Temple's bound with a proved gap for an 11-site piece of the triangular lattice in the Hubbard model

The sites, with one orbital each, lie on a triangular grid:

   1
 2   3   4   5
   6   7   8   9
    10  11

The 20 nearest-neighbour bonds are 1–2–3–4–5, 6–7–8–9, 10–11, 1–3, 2–6, 3–6, 3–7, 4–7, 4–8, 5–8, 5–9, 6–10, 7–10, 7–11 and 8–11. The Hamiltonian is H = −t Σ hᵢⱼ + U Σ nᵢ↑nᵢ↓, where hᵢⱼ = Σσ (c†ᵢσ cⱼσ + h.c.) hops along a bond. Here t = 1 and U = 2, so energies are in units of t.

With seven electrons and total spin 1/2, this finite lattice model has 29,040 multiplets, with energies E₀ ≤ E₁ ≤ …. We bound E₀ from both sides, using only products of the Hamiltonian with vectors.

Bounds are rounded outwards: lower ones (including Temple's ρ) down, and upper ones (the mean energies) up. Differences and percentages come from the printed numbers.

Temple's inequality says that a state with mean energy m and variance σ² gives E₀ ≥ m − σ²/(ρ − m), provided that m < ρ ≤ E₁. It follows from ⟨(H − E₀)(H − ρ)⟩ ≥ 0. A Ritz value for E₁ is an upper bound, so it can't serve as ρ. But the repulsion is positive, so no level Eⱼ falls as U grows, and at U = 0 all are known. The one-electron levels are −4.0539, −2.4574, −1.6672, −0.4444, −0.1357, 0.7032, 0.8566, 1.4507, 1.5998, 1.9424 and 2.2060. Listing their occupations from the lowest up, the free doublets begin:

level | occupations | energy
E₀ | 2221 | −16.8014
E₁ | 22201 | −16.4927
E₂ | 222001 | −15.6538
E₃ | 2212 | −15.5786
E₄ | 2220001 | −15.5004
E₅–E₆ | 22111 | −15.2699
E₇ | 22102 | −14.9612
E₈ | 22200001 | −14.9063
E₉ | 2122 | −14.7884
E₁₀ | 222000001 | −14.7572
E₁₁–E₁₂ | 21211 | −14.4797
E₁₃–E₁₄ | 221101 | −14.4310
E₁₅ | 2220000001 | −14.4146
E₁₆–E₁₇ | 2211001 | −14.2776

The free E₁ gives ρ = −16.493, but at U = 2 the best trial state has m = −14.987096, which is above it. So start from E₁₆ ≥ −14.278 and raise U in steps, with the start and the steps planned from the numerical low spectrum up to the final U. Eⱼ ≥ x means that at most j levels lie below x, so finding i of them in a window under x leaves at most j − i below the window, there and at all larger U. Residuals verify each value to 10⁻⁴ (3.2 s in all, without the planning).

U | known | eigenvalues found below that | conclusion
0.1 | E₁₆ ≥ −14.278 | −14.3021, −14.3108, −14.3229, −14.3672, −14.3754 | E₁₁ ≥ −14.376
0.3 | E₁₁ ≥ −14.376 | −14.4307, −14.4551, −14.5662, −14.62292 | E₇ ≥ −14.624
0.6 | E₇ ≥ −14.624 | −14.6274, −14.6816 | E₅ ≥ −14.682
0.8 | E₅ ≥ −14.682 | −14.6884, −14.7265, −14.8203 | E₂ ≥ −14.821
1.8 | E₂ ≥ −14.821 | −14.8270 | E₁ ≥ −14.828

So ρ = −14.828 is valid at U = 2, whereas such a chain from E₉ or E₁₁ is estimated to end near −15.11 or −14.95. The trial states are Lanczos vectors grown from the free ground doublet, which has Σ⟨nᵢ↑nᵢ↓⟩ = 0.0592 + 0.1116 + 0.1281 + 0.1142 + 0.0987 + 0.0636 + 0.1127 + 0.1041 + 0.0883 + 0.1196 + 0.0807 = 1.0808, and so m ≈ −16.8014 + 2×1.0808. The tridiagonal matrix begins with −14.64, −6.85, −3.94, −1.72, −1.05 on its diagonal and 1.56, 3.05, 5.09, 6.01 beside it. Lehmann's bound is Temple's for the vector of the same Krylov space that makes it highest. Widths are shares of the 0.348 that m gains in all.

Lanczos steps | m ≥ E₀ | σ² | ρ − m | Temple | width | Lehmann | width
0 | −14.639 | 2.43 | −0.189 | no bound | – | no bound | –
1 | −14.9403 | 0.333 | 0.1123 | −17.91 | 853% | −17.65 | 779%
2 | −14.973 | 0.0865 | 0.145 | −15.57 | 172% | −15.44 | 134%
3 | −14.981 | 0.0273 | 0.153 | −15.16 | 51% | −15.11 | 37%
4 | −14.984 | 0.0130 | 0.156 | −15.068 | 24% | −15.034 | 14%
6 | −14.986 | 0.00366 | 0.158 | −15.010 | 6.9% | −14.998 | 3.4%
8 | −14.986896 | 0.001113 | 0.158896 | −14.9940 | 2.0% | −14.9901 | 0.92%
10 | −14.98704 | 0.000220 | 0.15904 | −14.9885 | 0.42% | −14.98776 | 0.21%
12 | −14.98707 | 0.000042 | 0.15907 | −14.98734 | 0.078% | −14.98722 | 0.043%
15 | −14.987084 | 0.000024 | 0.159084 | −14.98724 | 0.045% | −14.987119 | 0.010%
20 | −14.987096 | 0.0000051 | 0.159096 | −14.987129 | 0.0095% | −14.987104 | 0.0023%

Taking E₀ ≈ −14.987096, after two steps the upper bound is off by 0.014 and Temple's by 0.58. The inequality allows the admixed states to sit at ρ, 0.159 above E₀, while their typical excitation energy σ²/(m − E₀) is 0.0865/0.014 ≈ 6.2. The numerical E₁ ≈ −14.675 in place of ρ would narrow Temple's last bracket by a factor of 1.96. Temple's last bound is −14.987129, and Lehmann's best gives −14.987104 ≤ E₀ ≤ −14.987096. This doublet is nondegenerate, with the next at least 0.159096 higher.